Rydberg blockade on a king's graph with vacancies (14 atoms), at detuning Δ = 1

14 atoms sit on a square grid of spacing 1 (dots are empty):
  .  1  2  3  4
  5  .  6  7  .
  8  .  .  9 10
 11 12 13  . 14
A radius of 1.6 blockades 23 pairs: 1–2, 1–5, 1–6, 2–3, 2–6, 2–7, 3–4, 3–6, 3–7, 4–7, 5–8, 6–7, 6–9, 7–9, 7–10, 8–11, 8–12, 9–10, 9–13, 9–14, 10–14, 11–12, 12–13. No such pair may be doubly excited. In units of half the Rabi frequency, H = −Σ σˣᵢ − Δk on the allowed configurations, where k counts excited atoms and Δ = 1. Bound the lowest energy E₀.

Bounds, including those on Hψ/ψ, ⟨k⟩ and the cliques' levels, are rounded outwards (lower ones down, upper ones up). Widths come from the printed bounds.

Keeping the blockade only inside the cliques {1,5}, {2,3,6,7}, {4}, {8,11,12}, {9,10,14}, {13} enlarges the space, which can only lower the energy. Each clique is then a superatom whose drive grows as √size, with lowest level −(1 + √(1 + 4×4))/2 > −2.562, −(1 + √(1 + 4×3))/2 > −2.303, −(1 + √(1 + 4×2))/2 = −2 and −(1 + √(1 + 4×1))/2 > −1.619, so E₀ ≥ −2.562 − 2×2.303 − 2 − 2×1.619 = −12.406.

Off-diagonal elements are ≤ 0, so E₀ ≥ min Hψ/ψ for any ψ > 0 (Barta). The N(k) configurations with k excitations leave at most F(k) atoms free to be excited. Take ψ = 0.9ᵏ. Then Hψ/ψ (last column) is lowest for an excited set that leaves the most free:
k | N | such a set | its free atoms | F | −k/0.9 − k − 0.9F ≥
0 | 1 | {} | {1…14} | 14 | −12.6
1 | 14 | {4} | {1,2,5,6,8…14} | 11 | −12.02
2 | 68 | {5,11} | {2,3,4,6,7,9,10,13,14} | 9 | −12.33
3 | 142 | {5,11,13} | {2,3,4,6,7,10,14} | 7 | −12.64
4 | 128 | {5,11,13,14} | {2,3,4,6,7} | 5 | −12.95
5 | 43 | {2,4,5,11,13} | {10,14} | 2 | −12.36
6 | 4 | {2,4,5,10,11,13} | {} | 0 | −12.67
So this ψ gives E₀ ≥ −12.95. From above, ψ = 0.95ᵏ weights the rows by N×0.9025ᵏ ≈ 1, 12.6, 55.4, 104, 84.9, 25.7, 2.16. The unrounded weights give ⟨k⟩ ≥ 3.206, so E₀ ≤ −(1 + 2/0.95)⟨k⟩ ≤ −9.95.

Now let ψ be any function of k. Barta gives E₀ ≥ −12.63 if every ratio r(k) = ψ(k+1)/ψ(k) has F(k)r(k) ≤ 12.63 − k − k/r(k−1). Rounding each down:
  r(0) = 12.63/14 → 0.9021
  r(1) = (12.63 − 1 − 1/0.9021)/11 → 0.9564
  r(2) = (12.63 − 2 − 2/0.9564)/9 → 0.9487
  r(3) = (12.63 − 3 − 3/0.9487)/7 → 0.9239
  r(4) = (12.63 − 4 − 4/0.9239)/5 → 0.8601
  r(5) = (12.63 − 5 − 5/0.8601)/2 → 0.9083
and finally 12.63 − 6 − 6/0.9083 ≈ 0.024 ≥ 0. This is a tridiagonal eigenproblem with squared off-diagonals (k+1)F(k) = 14, 22, 27, 28, 25, 12. Rayleigh's upper bound replaces F(k) by its mean (k+1)N(k+1)/N(k), giving 14, 2²×68/14 ≈ 19.4, 3²×142/68 ≈ 18.8, 4²×128/142 ≈ 14.4, 5²×43/128 ≈ 8.40, 6²×4/43 ≈ 3.35.

Or each excited atom brings its own factor:
atoms | neighbours | factor | true occupation ≈
4 | 4: {3,7} | 1.19 | 0.64
5 | 5: {1,8} | 1.19 | 0.61
11 | 11: {8,12} | 1.07 | 0.62
13 | 13: {9,12} | 1.28 | 0.65
14 | 14: {9,10} | 0.91 | 0.34
1 | 1: {2,5,6} | 0.71 | 0.04
8 | 8: {5,11,12} | 0.71 | 0.03
10 | 10: {7,9,14} | 0.91 | 0.30
12 | 12: {8,11,13} | 0.52 | 0.02
2 | 2: {1,3,6,7} | 0.84 | 0.29
3 | 3: {2,4,6,7} | 0.5 | 0.03
6 | 6: {1,2,3,7,9} | 0.84 | 0.27
9 | 9: {6,7,10,13,14} | 0.52 | 0.01
7 | 7: {2,3,4,6,9,10} | 0.5 | 0.01
Of the 400 configurations, none is worse than the first of these three:
  {2,4,5,9,12} excited, none free: −5 − 1/0.84 − 2/1.19 − 2/0.52 ≥ −11.718
  {1,7,8,13,14} excited, none free: −5 − 2/0.71 − 1/0.5 − 1/1.28 − 1/0.91 ≥ −11.698
  {1,3,8,13,14} excited, none free: −5 − 2/0.71 − 1/0.5 − 1/1.28 − 1/0.91 ≥ −11.698
So E₀ ≥ −11.718, against −12.95 with one factor.

Barta's and Rayleigh's bounds, each optimized separately, with parameters counted after symmetry and widths relative to the 4.712 that driving provably gains below −6:
  ψ(k), from the two tridiagonal eigenvalues (6 parameters): [−12.6281, −10.0224], 55%
  a factor per excited atom (14 parameters): [−11.6922, −10.6926], 21%
  × a function of k (19 parameters): [−11.3803, −10.6969], 15%
  × a factor per free atom (30 parameters, 0.1 s): [−10.8135, −10.7104], 2.2%
  × pair factors at distance 2 in the blockade graph (48 parameters, 0.2 s): [−10.7873, −10.7106], 1.6%
  eigenvector (all 400 configurations): [−10.7121, −10.7120]

Eigenvectors also give E₀ ≥ −9.7906 at Δ = 0.75 and −11.7237 at 1.25. By concavity in Δ, the ground state's ⟨k⟩ lies between 4(10.712 − 9.7906) = 3.6856 and 4(11.7237 − 10.712) = 4.0468.